Is the CCSD density matrix that of any state? BeBH with Be–B at 3.8 Å, (6e, 9o)

The model geometry is Cs, with these bond lengths in Å: Be–B 1.92; B–H 1.22. Angle: H–B–Be 121°. From there Be–B is set to 3.8 Å, the pieces moving rigidly. H is the Coulomb Hamiltonian of 6 electrons in the 9 natural orbitals of a ¹A′ CASSCF/def2-SVP solution, with 2 inner orbitals (2 a′) kept full. This finite model is defined by its integrals in double precision, and its lower bounds say nothing about the continuum.

Orbitals (Cs labels; main atomic weights):
1 (a′): σ(B–H); H 1s 51%, B 2p 32%
2 (a′): on B; B 2s 67%, B 2p 28%
3 (a′): Be 2s
4 (a′): σ(Be–B); B 2p 68%, Be 2p 30%
5 (a″): B 2pπ
6 (a′): Be 2p
7 (a″): Be 2pπ
8 (a′): σ*(Be–B); Be 2p 72%, B 2p 25%
9 (a′): σ*(B–H); H 1s 48%, B 2p 35%

The determinant Φ with occupations |222000000⟩ lies at −39.6507 hartree. E is H's lowest singlet eigenvalue, in millihartree (mEh) from there, and −E will be called the correlation energy. Which positivity conditions do the CCSD moments break, and does that take the CCSD energy below E?

Energy bounds are rounded outwards (lower ones down, upper ones up), and the Hartree–Fock, MP2, CCSD and CCSD(T) energies towards E. The bounds' gaps, and the percentages that follow, come from the printed numbers.

⟨H⟩ is linear in the one- and two-electron density matrices (the moments), so its minimum under conditions that every state obeys is a lower bound, here certified in interval arithmetic. The minimizing moments are called the optimum. With annihilators a, occupations n = a†a and their total N, ⟨B†B⟩ ≥ 0 for any linear combination B of monomials aa (D), a†a† (Q) or a†a (G). For aaa (T1) or a†aa (T2), the three-electron terms cancel in ⟨B†B + BB†⟩ ≥ 0. The moments are spin-invariant, and obey the sum rules ⟨X(N − 6)⟩ = ⟨XS_z⟩ = 0 for X = 1 or a†a.

Full CI (1,316 ¹A′ functions) gives a state Ψ with the leading weights |222000000⟩ 0.824, |220002000⟩ 0.028, |202020000⟩ 0.024, |220000200⟩ 0.024, |202200000⟩ 0.015, |220100010⟩ 0.011. Ψ proves E ≤ −97.343 and is numerically exact, so a lower bound's gap to that is its own slack. MP2, CCSD (iterated from the CISD amplitudes) and CCSD(T) are floating-point values for the same H, on the restricted Hartree–Fock solution that Φ relaxes to. Its HOMO–LUMO gap is 0.39 hartree. In mEh from Φ, it lies at −0.153, MP2 at −48.155, CCSD at −97.154 and CCSD(T) at −97.244.

The CCSD moments are symmetrized matrix elements between its left (Λ) and right states. They obey the sum rules and give its energy, but since the two states differ, squares need not be positive. Like the optima, they are uncertified. In this selection, n with no arrow counts both spins, and S is an orbital's spin.
rounded mean of | Ψ | CCSD | DQG+T1+T2 | DQG
n₁ | 1.982 | 1.982 | 1.982 | 1.977
n₂ | 1.854 | 1.856 | 1.854 | 1.842
n₃ | 1.794 | 1.795 | 1.794 | 1.789
n₄ | 0.080 | 0.079 | 0.081 | 0.088
n₅ | 0.075 | 0.074 | 0.075 | 0.081
n₆ | 0.069 | 0.069 | 0.069 | 0.069
n₇ | 0.069 | 0.068 | 0.069 | 0.069
n₈ | 0.059 | 0.058 | 0.059 | 0.063
n₉ | 0.018 | 0.018 | 0.018 | 0.022
a†₆↑a†₆↓a₃↓a₃↑ | −0.165 | −0.165 | −0.165 | −0.165
a†₅↑a†₅↓a₂↓a₂↑ | −0.158 | −0.157 | −0.158 | −0.163
a†₇↑a†₇↓a₃↓a₃↑ | −0.152 | −0.152 | −0.152 | −0.150
S₄·S₈ | −0.019 | −0.020 | −0.019 | −0.014
S₅·S₇ | −0.010 | −0.011 | −0.010 | −0.011

An eigenvalue is the least value of a condition's mean square over B with coefficients of norm 1. For the CCSD moments:
condition | eigenvalue | its operator B
D | −0.00023 | 0.68 a₈↓a₈↑ + 0.42 a₇↓a₇↑ + 0.36 a₆↓a₆↑ + 0.25 a₅↓a₅↑ − 0.21 a₄↓a₄↑ + …
Q | −0.00007 | 0.80 a†₁↑a†₁↓ − 0.36 a†₁↑a†₂↓ + 0.36 a†₁↓a†₂↑ + 0.16 a†₂↑a†₃↓ − 0.16 a†₂↓a†₃↑ + …
G | −0.00038 | 0.44 a†₂↑a₈↑ + 0.44 a†₂↓a₈↓ + 0.38 a†₃↑a₈↑ + 0.38 a†₃↓a₈↓ + 0.28 a†₂↑a₄↑ + …
T1 | −0.00008 | 0.77 a₅↑a₂↓a₂↑ + 0.36 a₅↑a₂↑a₁↓ − 0.29 a₇↑a₂↓a₂↑ − 0.29 a₅↑a₂↓a₁↑ − 0.14 a₇↑a₂↑a₁↓ + …
T2 | −0.0015 | 0.31 n₃↓a₃↑ − 0.26 n₂↓a₂↑ − 0.22 n₆↑a₃↑ − 0.22 n₆↓a₃↑ − 0.22 n₇↑a₃↑ + …

CCSD violates D, for example on orbitals 2 [on B], 3 [Be 2s], 4 [σ(Be–B)] and 8 [σ*(Be–B)]. Take B₁ = a₃↑a₂↑ and B₂ = a₈↑a₄↑.
rounded mean of | Ψ | CCSD
B₁†B₁ = n₂↑n₃↑ | 0.831724 | 0.825358
B₂†B₂ = n₄↑n₈↑ | 0.001297 | 0.000165
B₁†B₂ = a†₂↑a†₃↑a₈↑a₄↑ | 0.012098 | 0.011828
In the last column the cross term's size exceeds the Cauchy–Schwarz limit √(0.825358×0.000165) = 0.011670. For B = B₁ − 64B₂, ⟨B†B⟩ = 0.825358 + 4096×0.000165 − 128×0.011828 = −0.012786, against 4.595692 in Ψ.

CCSD violates G, for example on orbitals 1 [σ(B–H)], 2 [on B] and 9 [σ*(B–H)]. Take B₁ = a†₉↓a₁↓, B₂ = a†₁↑a₉↑ and B₃ = a†₂↑a₉↑.
rounded mean of | Ψ | CCSD
B₁†B₁ = n₁↓(1−n₉↓) = n₁↓ − n₁↓n₉↓ | 0.990473 | 0.990488
B₂†B₂ = (1−n₁↑)n₉↑ = n₉↑ − n₁↑n₉↑ | 0.008523 | 0.008496
B₃†B₃ = (1−n₂↑)n₉↑ = n₉↑ − n₂↑n₉↑ | 0.001243 | 0.000614
B₁†B₂ = a†₁↓a₉↓a†₁↑a₉↑ = a†₁↑a†₁↓a₉↓a₉↑ | −0.089302 | −0.089296
B₁†B₃ = a†₁↓a₉↓a†₂↑a₉↑ = −a†₁↓a†₂↑a₉↓a₉↑ | −0.018908 | −0.018946
B₂†B₃ = −n₉↑a†₂↑a₁↑ | 0.001991 | 0.002071
For B = B₁ + 15B₂ − 19B₃, the last column gives ⟨B†B⟩ = 0.990488 + 225×0.008496 + 361×0.000614 − 30×0.089296 + 38×0.018946 − 570×0.002071 = −0.015660, against 0.261445 in Ψ.

The lower bounds L are:
conditions | L | gap over −E | seconds
DQ | −641.078 | 559% | 0.8
DQG | −101.476 | 4.2% | 1.2
DQG+T1 | −99.724 | 2.4% | 2.4
DQG+T1+T2 | −97.392 | 0.050% | 24
Each comes with an identity ⟨H⟩ − L = a sum of squares, which holds for any moments that obey the sum rules. Split by condition, the certificates found give, in mEh:
certificate | moments | D | Q | G | T1 | T2 | rounding | ⟨H⟩ − L
DQ | Ψ | 522.870 | 20.864 | – | – | – | 0.001 | 543.735
DQ | CCSD | 523.132 | 20.792 | – | – | – | 0.000 | 543.924
DQG | Ψ | 0.839 | 0.633 | 2.660 | – | – | 0.001 | 4.133
DQG | CCSD | 0.870 | 0.659 | 2.793 | – | – | 0.000 | 4.322
DQG+T1 | Ψ | 0.373 | 0.075 | 1.295 | 0.637 | – | 0.001 | 2.381
DQG+T1 | CCSD | 0.398 | 0.102 | 1.397 | 0.674 | – | −0.001 | 2.570
DQG+T1+T2 | Ψ | 0.003 | 0.000 | 0.005 | 0.000 | 0.039 | 0.002 | 0.049
DQG+T1+T2 | CCSD | 0.027 | 0.000 | 0.029 | 0.000 | 0.183 | −0.001 | 0.238

CCSD is at least 0.189 mEh above E (about 0.19% of −E), although no state has its moments. CCSD(T) is at least 0.099 mEh above E (about 0.10% of −E). MP2 is at least 49.188 mEh above E (about 51% of −E).